Temple and Schur bounds for Fe₃ as a sulfide-bridged triangle

All 3 sites are Fe²⁺ (s = 2). H = Σ J Sᵢ·Sⱼ over 3 bonds (model values, cm⁻¹):
J = 150 on 1–3
J = 130 on 2–3
J = 100 on 1–2
Bound E(S), the lowest energy of total spin S, and find the ground state's spin.

Bounds are rounded outwards (lower ones down, upper ones up), and the terms of Schur's sum are rounded up. Errors and differences come from the printed numbers.

With S(…) summing spins, H is H₀ = 100 S₁·S₂ + 130 S(1,2)·S₃ plus V = 20 S₁·S₃. If S(1,2) has spin a, H₀ has Kambe's levels ε = −15 a(a+1) + 65 S(S+1) − 990. Also 20 S₁·S₃ ≥ −20×2×(2 + 1) = −120.

By Weyl, a sector's nth level is at least its nth ε − 120; ρ is this bound for n = 2. Its first Kambe state has ⟨H⟩ = η ≥ E, where each bond of V adds J × projection factors × the dot product of the groups it joins. V's squared elements w to other states follow from 6j symbols, and only nonzero ones are listed. Temple gives E ≥ η − Σw/(ρ − η) if η < ρ. The Schur complement gives E ≥ L if L < ρ and Σ w/(ε − 120 − L) ≤ η − L.

S = 1, 3 multiplets: a = 3 at ε = −1040, 2 at −950, 1 at −890.
  η = −1040 + 20×(1/2)×(−8) = −1120, and ρ = −1070.
  To a = 2 at −950: w = 20²×8/5 = 640
  Temple: E ≥ −1120 − 640/50 ≥ −1132.80.
  Schur: L = −1130.57 works, as 640/60.57 ≤ 10.567 ≤ 10.57.

S = 0, 1 multiplet: a = 2 at ε = −1080.
  η = −1080 + 20×(1/2)×(−6) = −1140, which is E.

Diagonalization certifies −1125.368 ≤ E(1) ≤ −1125.367. Errors from that upper end, relative to η − E ≈ −1120 + 1125.367 = 5.367, with Schur and Ritz keeping the lowest Kambe states exactly:
  Weyl: ≥ −1160 (645%)
  Temple: ≥ −1132.80 (138%)
  1 state: ≥ −1130.57 (96.9%), ≤ −1120 (100%)
  2 states: ≥ −1125.59 (4.2%), ≤ −1125.11 (4.8%)
Second-order perturbation theory, −1120 − 640/90 ≈ −1127.11, is too low by 32% of η − E.

For other spins Weyl gives E(2) ≥ −1020 from a = 4, E(3) ≥ −630 from a = 4, E(4) ≥ −110 from a = 4, and no less for the rest. So S = 0 is lowest, by between −1125.368 + 1140 = 14.632 and −1125.367 + 1140 = 14.633 cm⁻¹.